O(4) quantum rotors on the tetragonal lattice

Each site of the infinite tetragonal lattice (square layers directly above one another) has a unit vector n with 4 components, whose squared angular momentum L² has levels l(l + 2). A site has 4 in-plane bonds and 2 interlayer bonds.
H = ½ Σ L_i² − 2 Σ_in-plane n_i·n_j − ½ Σ_interlayer n_i·n_j.
Bound the ground-state energy per site, e.

Bounds are rounded outwards (lower ones down, upper ones up). Gaps come from the printed bounds.

Write the coupling as −(9/2)n·γn, where the matrix γ has 2/9 on in-plane bonds and 1/18 on interlayer bonds. Then −1 ≤ γ ≤ 1, and dropping L² gives e ≥ −9/2. Next give each bond the share |γ_ij| of its ends' kinetic energy. Its ground state is rotation invariant, and there it is |γ_ij| times the pendulum L² − 9 cos θ, with cos θ = n_i·n_j, which is tridiagonal on the zonal harmonics C_l, since cos θ C_l = ((l + 2)C_(l+1) + l C_(l−1))/(2l + 2). Its off-diagonal entries are negative, so putting any positive numbers in place of the C_l bounds it by the least ratio of a row's value to its C_l. Successive ratios C_l/C_(l−1) = 0.441, 0.277, 0.187, 0.16, 1, 1, … give at least −3.973. The shares add up to ½ per site, so e ≥ −1.987.

Completing a square gives L_i² ≥ div F_i − F_i² for any tangent field F_i. For a matrix B = b(γ), let F_i be the part of (Bn)_i tangent to the sphere, and s = n_i·(Bn)_i. Then L_i² ≥ 3(B_ii − s) + s² − (Bn)_i², and s² − 3s ≥ −9/4. What is left of H is a quadratic form in unit vectors, which its extreme eigenvalue bounds, so
e ≥ (3/2) tr b − 9/8 − ½ max(b² + 9γ),
with the trace taken per site and the maximum over −1 ≤ γ ≤ 1. Closed walks, with steps u = 2/9 and v = 1/18, give tr γ² = 4u² + 2v² = 11/54, tr γ⁴ = 36u⁴ + 48u²v² + 6v⁴ = 185/1944 and tr γ⁶ = 400u⁶ + 1080u⁴v² + 360u²v⁴ + 20v⁶ ≈ 0.0565, while tr γ = tr γ³ = tr γ⁵ = 0.
b = 2.63 − 1.71γ has tr b = 2.63 and b² + 9γ = 6.9169 + 0.0054γ + 2.9241γ² ≤ 9.847, so e ≥ −2.104.
b = 3 − 1.72γ − 0.89γ² has tr b ≈ 2.81870 and b² + 9γ = 9 − 1.32γ − 2.3816γ² + 3.0616γ³ + 0.7921γ⁴ ≤ 9.153, so e ≥ −1.474.
b = 3.01 − 1.49γ − 0.76γ² − 0.51γ³ has tr b ≈ 2.85519 and b² + 9γ = 9.0601 + 0.0302γ − 2.3551γ² − 0.8054γ³ + 2.0974γ⁴ + 0.7752γ⁵ + 0.2601γ⁶ ≤ 9.063, so e ≥ −1.374.
The spherical model's b = √(9 − 9γ) has tr b ≥ 2.9050 by Gauss quadrature, so e ≥ −1.268, which is the spin-wave energy less 9/8.

From above, independent rotors with |ψ|² = exp(κ cos θ) have ⟨cos θ⟩ = m(κ) = I₂(κ)/I₁(κ) and energy (3/8)κm − (9/2)m². At κ = 4.7, m = 0.7032 and e ≤ −0.985. If |ψ|² is the distribution of the directions of correlated Gaussian vectors, the bound is only −0.769.

The table collects the lower bounds, by the degree of b. Gaps to −0.985 are relative to the best trial state's |e|, 0.985.
method | e ≥ | gap | seconds
single bonds | −1.987 | 102% | –
degree 1 | −2.104 | 114% | 0.006
degree 2 | −1.474 | 50% | 0.02
degree 3 | −1.374 | 39% | 0.01
degree 5 | −1.299 | 32% | 0.02
degree 8 | −1.275 | 29% | 0.07
square root | −1.268 | 29% | 0.1
So −1.268 ≤ e ≤ −0.985. Second-order perturbation theory gives −(2 × 4 + 1/4)/12 ≈ −0.688, above a trial state. Spin waves give −9/2 + 3/2 × 2.905 ≈ −0.14, above a trial state.
The structure factor S(k) averages to n² = 1 over the zone. For k ≠ 0, reflection positivity caps each component's susceptibility at 1/ε, with ε = 9(1 − γ(k)), and its double commutator with H is 3/4. So S(k) ≤ ½√(12/ε), whose average is at most ½√12 × 0.384. The rest, at least 0.33, must sit at k = 0, which proves long-range order.

With N components, the coupling scaled as N(N − 1), and the better lower bound's gap relative to the size of the upper bound:
N | factor | e ≥ (bonds) | e ≥ (square root) | e ≤ | state | gap
2 | 1/6 | −0.355 | −0.282 | −0.199 | product | 42%
3 | 1/2 | −1.017 | −0.696 | −0.527 | product | 32%
5 | 5/3 | −3.27 | −2.00 | −1.57 | product | 27%
9 | 6 | −11.48 | −6.54 | −5.27 | product | 24%
16 | 20 | −37.78 | −20.69 | −18.33 | Gaussian | 13%
32 | 248/3 | −154.89 | −82.72 | −77.86 | Gaussian | 6.2%